Relaxation rate of a birth–death process with mate-limited reproduction

A count n = 0, 1, 2, … rises by one at rate b(n) = (n + 1)/(n + 5) + 0.25n²/(n + 1) (saturable gain + mate-limited reproduction) and falls by one at rate d(n) = 0.5n (decay). Bound the generator's gap Δ, with no cut-off on n.

Bounds are rounded outwards (lower ones down, upper ones up), and the constant B in Hardy's inequality is rounded up. Percentages come from the printed bounds.

For any observable f, the differences f(n+1) − f(n) decay under a tridiagonal matrix whose row n is −d(n), a(n) = b(n) + d(n+1), −b(n+1). Constants drop out, so its lowest level is Δ. A positive trial vector with successive ratios v(n) gives Chen's Barta-type bound Δ ≥ inf κ(n), κ = a(n) − d(n)/v(n−1) − b(n+1)v(n).
With v = 1, κ = (n⁴ + 14n³ + 50n² + 75n + 58)/[4(n + 5)(n + 6)(n + 1)(n + 2)], and runs 29/120, 11/56, 67/336, 0.207, 77/360, 0.220, …. Its least value is at n = 1, so Δ ≥ 11/56.

From π(n+1)/π(n) = b(n)/d(n+1), the equilibrium π runs 0.560, 0.224, 0.103, 0.052, 0.028, 0.015, 0.0082, 0.0045, 0.0025, …, with median 0. Hardy's inequality gives Δ ≥ 1/(4B), where B is the largest product of a tail's probability and the resistance Σ1/(πb) between it and the median. From the unrounded π, the largest is 0.2158 × 18.66 for n ≥ 2. So Δ ≥ 1/(4 × 4.03) ≥ 0.0620.

To force κ ≥ x, take p(n) = b(n+1)v(n) from the pivots p(n) = a(n) − x − b(n)d(n)/p(n−1). Long values of b, d and a are shown to five digits, but used unrounded:
n | b | d | a | p at x = 0.214, rounded down | at 0.215, up
0 | 0.2 | 0 | 0.7 | 0.486 | 0.485
1 | 11/24 | 0.5 | 35/24 | 0.7727 | 0.7709
2 | 16/21 | 1 | 95/42 | 1.061 | 1.059
3 | 1.0625 | 1.5 | 3.0625 | 1.346 | 1.343
4 | 61/45 | 2 | 347/90 | 1.627 | 1.622
5 | 197/120 | 2.5 | 557/120 | 1.905 | 1.897
6 | 148/77 | 3 | 835/154 | 2.181 | 2.168
7 | 211/96 | 3.5 | 595/96 | 2.456 | 2.435
8 | 289/117 | 4 | 1631/234 | 2.733 | 2.698
9 | 767/280 | 4.5 | 2167/280 | 3.014 | 2.956
10 | 496/165 | 5 | 2807/330 | – | 3.207
11 | 157/48 | 5.5 | 445/48 | – | 3.447
12 | 781/221 | 6 | 4435/442 | – | 3.668
13 | 1913/504 | 6.5 | 5441/504 | – | 3.855
14 | 1156/285 | 7 | 6587/570 | – | 3.976
15 | 4.315625 | 7.5 | 12.316 | – | 3.96
16 | 1633/357 | 8 | 9335/714 | – | 3.619
17 | 3827/792 | 8.5 | 13.832 | – | 2.268
18 | 2224/437 | 9 | 14.589 | – | −5.821
As p(9) ≥ b(10), continue with v = 1. Then κ(10 + j) − 0.214 ≥ (18j⁴ + 972j³ + 17655j² + 130891j + 336240)/[500(j + 15)(j + 11)(j + 16)(j + 12)] ≥ 0, so Δ ≥ 0.214. The pivot −5.821 shows that a finite block has a level at or below 0.215, so Δ ≤ 0.215.

The same two tests, with x optimized:
pivots kept | tail v | Δ ≥ | Δ ≤ | width over the best upper bound | seconds
4 | 1 | 0.2126 | 0.312 | 46% | 0.2
8 | 1 | 0.21398 | 0.234 | 9.3% | 0.2
12 | 1 | 0.214528 | 0.2180 | 1.6% | 0.2
15 | 1 | 0.214601 | 0.21543 | 0.39% | 0.2
19 | 1 | 0.214617 | 0.21473 | 0.053% | 0.1
23 | 1 | 0.214619 | 0.214632 | 0.0061% | 0.2
27 | 1 | 0.214619 | 0.214621 | <0.001% | 0.2

So 0.214619 ≤ Δ ≤ 0.214621, a width of under 0.001% of the upper bound. Hardy reaches 29% of that bound, and v = 1 reaches 92%. The test function n has ⟨b⟩/Var n ≈ 0.452/2.10, about 1.00 times that bound (uncertified).